Casimir bounds for Cr₈Ni₈ as a square gyrobicupola

Sites 1…8 are Cr³⁺ (s = 3/2); sites 9…16 are Ni²⁺ (s = 1). H = Σ J Sᵢ·Sⱼ over 32 bonds (model values, cm⁻¹):
J = 20 on 1–9, 1–16, 2–9, 2–13, 3–10, 3–13, 4–10, 4–14, 5–11, 5–14, 6–11, 6–15, 7–12, 7–15, 8–12, 8–16, 9–10, 9–12, 10–11, 11–12, 13–14, 13–16, 14–15, 15–16
J = 4 on 1–2, 1–8, 2–3, 3–4, 4–5, 5–6, 6–7, 7–8
Bound E₀, the lowest of its 4.3×10⁸ energies, by splitting H into solvable pieces.

Bounds, including those in the coupled state's steps, are rounded outwards (lower ones down, upper ones up). Gaps, the slack and its shares come from the printed numbers.

If H is a sum of pieces, E₀ is at least the sum of their lowest eigenvalues. S(A) sums the spins on the sites A, so S(A)² = Σ s(s+1) + 2Σ Sᵢ·Sⱼ. Two such spins of sizes a and b, coupled to c (written a ⊗ b → c), have S(A)·S(B) = [c(c+1) − a(a+1) − b(b+1)]/2. Images are under the 16 symmetries generated by (2 8)(3 7)(4 6)(9 16)(10 15)(11 14)(12 13) and (1 2)(3 8)(4 7)(5 6)(10 12)(13 16)(14 15).

Minimizing each bond, E₀ ≥ −8×4×(3/2)×(3/2 + 1) − 16×20×1×(3/2 + 1) − 8×20×1×(1 + 1) = −1240. That would need S₁·S(2,8,9,16) = −2×3.75 − 2×2.5 = −12.5, below its minimum −9.

A star is a site with some of its neighbours. A linear program shares the couplings among stars:
  2 S₁·S(2,8,9,16) ≥ −2×(3/2)×(5 + 1) = −18 [8 images]
  10 S₉·S(1,2,10,12) ≥ −10×1×(5 + 1) = −60 [8 images]
  8 S₉·S(1,2) ≥ −8×1×(3 + 1) = −32 [8 images]
Pairs in several pieces get their full J: 2×2 = 4 on 1–2; 10 + 8 + 2 = 20 on 1–9; 2×10 = 20 on 9–10 (and pairs equivalent by symmetry). So E₀ ≥ −8×18 − 8×60 − 8×32 = −880. No weights do better: ⟨Sᵢ·Sⱼ⟩ = −2.5 on 1–2; −2 on 1–9; −1 on 9–10 (and images) obeys all such inequalities at this energy. But it makes S(1,2,9)² = 9.5 + 2×(−2.5 − 2×2) = −3.5, below its minimum 0.

Adding triangles:
  10 S₉·S(1,2,10,12) ≥ −10×1×(5 + 1) = −60 [8 images]
  2 S(1,2,9)² ≥ 0 [8 images]
  6 S₉·S(1,2) ≥ −6×1×(3 + 1) = −24 [8 images]
Pairs in several pieces get their full J: 10 + 6 + 4 = 20 on 1–9; 2×10 = 20 on 9–10 (and pairs equivalent by symmetry). Subtract the squares' s(s+1) terms, 16×2 + 32×3.75 = 152. So E₀ ≥ −8×60 − 8×24 − 152 = −824. Bicliques such as S(1,12)·S(8,9) gain nothing.

S(A)², S(B)² and S(A)·S(B) commute, so mixed pieces are solvable too, bonded or not:
  (535/46) S₉·S(1,2,10,12) + (107/92) S(1,2,10,12)² is least at 1 ⊗ 5 → 4: (535/46)×(−6) + (107/92)×30 = −1605/46 [8 images]
  −(32/23) S(1,9)·S(8,12) + (12/23) S(1,9)² + (12/23) S(8,12)² is least at 5/2 ⊗ 5/2 → 5: −(32/23)×(25/4) + (12/23)×(35/4) + (12/23)×(35/4) = 10/23 [8 images]
  −(43/46) S₉·S(3,4,10) + (43/184) S(3,4,10)² is least at 1 ⊗ 2 → 3: −(43/46)×2 + (43/184)×6 = −43/92 [16 images]
  (147/23) S₉·S(1,2) + (49/46) S(1,2)² is least at 1 ⊗ 3 → 2: (147/23)×(−4) + (49/46)×12 = −294/23 [8 images]
  −(32/23) S₁·S₁₀ ≥ −(32/23)×(3/2)×1 = −48/23 [16 images]
  −(107/23) S₉·S₁₁ ≥ −(107/23)×1×1 = −107/23; likewise S₁₀·S₁₂, S₁₃·S₁₅ and S₁₄·S₁₆
Pairs in several pieces get their full J: 107/46 + 49/23 + 2×43/92 − 32/23 = 4 on 1–2; 535/46 + 147/23 + 24/23 + 2×43/92 = 20 on 1–9; 107/46 − 43/46 − 32/23 = 0 on 1–10, 1–12; 2×535/46 − 2×43/46 − 32/23 = 20 on 9–10; 2×107/46 − 107/23 = 0 on 9–11 (and pairs equivalent by symmetry). Subtract the squares' s(s+1) terms, (706/23)×2 + (1184/23)×(15/4) = 5852/23. So E₀ ≥ −8×1605/46 + 8×10/23 − 16×43/92 − 8×294/23 − 16×48/23 − 4×107/23 − 5852/23 = −15912/23.

Any state's mean energy bounds E₀ from above. A collinear state with 4, 8, 9, 11, 13, 15 down frustrates 1–2, 1–16, 2–3, 3–10, 5–6, 5–14, 6–7, 7–12 and gives −12×30 − 8×20 − 4×9 + 4×9 + 4×30 = −400. In a coupled state Sᵢ acts as gᵢS(A) (projection theorem), with g = 1 at first. Joining A to B adds the energy K times the product S(A)·S(B), where K = Σ J gᵢgⱼ over the bonds between them:
  Align S(3,7) to 3: g = 1/2.
  Align S(4,13,15) to 7/2: g = 2/7 for s = 1 and 3/7 for s = 3/2.
  Align S(5,6,10,12) to 5: g = 1/5 for s = 1 and 3/10 for s = 3/2, inner bonds 4×2.25 = 9.
  S(5,6,10,12) with S₁₁, 5 ⊗ 1 → 4: product (20 − 30 − 2)/2 = −6, K = 2×20×(3/10) + 2×20×(1/5) = 20, energy −120; g scales by (30 − 6)/20 = 6/5 and −1/5.
  S₂ with S(5,6,10,11,12), 3/2 ⊗ 4 → 11/2: product (35.75 − 3.75 − 20)/2 = 6, K = 0, energy 0; g scales by (3.75 + 6)/35.75 = 3/11 and 8/11.
  S(4,13,15) with S₁₄, 7/2 ⊗ 1 → 5/2: product (8.75 − 15.75 − 2)/2 = −4.5, K = 20×(3/7) + 2×20×(2/7) = 20, energy −90; g scales by (15.75 − 4.5)/8.75 = 9/7 and −2/7.
  S(4,13,14,15) with S₈, 5/2 ⊗ 3/2 → 4: product (20 − 8.75 − 3.75)/2 = 3.75, K = 0, energy 0; g scales by (8.75 + 3.75)/20 = 5/8 and 3/8.
  S(4,8,13,14,15) with S₁₆, 4 ⊗ 1 → 3: product (12 − 20 − 2)/2 = −5, K = 20×(3/8) + 2×20×(45/196) = 1635/98, energy −8175/98; g scales by (20 − 5)/12 = 5/4 and −1/4.
  S(3,7) with S(4,8,13,14,15,16), 3 ⊗ 3 → 3: product (12 − 12 − 12)/2 = −6, K = 4×(675/1568)×(1/2) + 2×20×(225/784)×(1/2) + 4×(15/32)×(1/2) = 2955/392, energy −8865/196; g scales by 1/2 and 1/2.
  S(2,5,6,10,11,12) with S(3,4,7,8,13,14,15,16), 11/2 ⊗ 3 → 5/2: product (8.75 − 35.75 − 12)/2 = −19.5, K > 5.02466, energy < −97.980; g scales by (35.75 − 19.5)/8.75 = 13/7 and −6/7.
  S₁ with S(2…8,10…16), 3/2 ⊗ 5/2 → 4: product (20 − 3.75 − 8.75)/2 = 3.75, K = 4×(39/77) + 4×(−45/224) + 20×(3/28) = 2073/616, energy < 12.620; g scales by (3.75 + 3.75)/20 = 3/8 and 5/8.
  S(1…8,10…16) with S₉, 4 ⊗ 1 → 3: product (12 − 20 − 2)/2 = −5, K = 20×(3/8) + 20×(195/616) + 2×20×(78/385) = 1689/77, energy −8445/77.
So E₀ ≤ 9 − 120 − 90 − 8175/98 − 8865/196 − 97.980 + 12.620 − 8445/77 < −524.68, with S = 3.

method | certified E₀ | relative gap to −618.98
32 bonds | ≥ −1240.00 | 100%
+ 176 stars | ≥ −880.00 | 42%
+ 8 triangles | ≥ −824.00 | 33%
+ 10 bicliques | ≥ −824.00 | 33%
60 pieces as above | ≥ −691.83 | 12%
best mixed pieces found on pairs, ≤ 6 connected sites, stars or bicliques (0.3 s) | ≥ −688.94 | 11%
SDP, ⟨O†O⟩ ≥ 0 for O linear in the spins (12 moments, <0.1 s) | ≥ −939.68 | 52%
SDP, O quadratic (518 moments, 2 s) | ≥ −638.29 | 3.1%
collinear | ≤ −400.00 | 35%
coupled | ≤ −524.68 | 15%
matrix-product state (80 multiplets kept, S = 0, 8 s) | ≤ −618.98 | 0

Uncertified ⟨Sᵢ·Sⱼ⟩, averaged over images, in the matrix-product state (coupled state in brackets): −0.03 (−0.38) on 1–2, −1.42 (−1.02) on 1–9, −1.02 (−1.16) on 9–10. The last split's slack, −618.98 + 691.83 = 72.85, divides among its pieces by how far their means in that state (from unrounded correlations) exceed their minima:
piece | mean | minimum | share with images
(147/23) S₉·S(1,2) + (49/46) S(1,2)² | −10.23 | −294/23 | 28%
(535/46) S₉·S(1,2,10,12) + (107/92) S(1,2,10,12)² | −32.92 | −1605/46 | 22%
−(32/23) S₁·S₁₀ | −1.31 | −48/23 | 17%
−(32/23) S(1,9)·S(8,12) + (12/23) S(1,9)² + (12/23) S(8,12)² | 1.9 | 10/23 | 16%
−(43/46) S₉·S(3,4,10) + (43/184) S(3,4,10)² | 0.07 | −43/92 | 12%
−(107/23) S₉·S₁₁ | −3.66 | −107/23 | 5%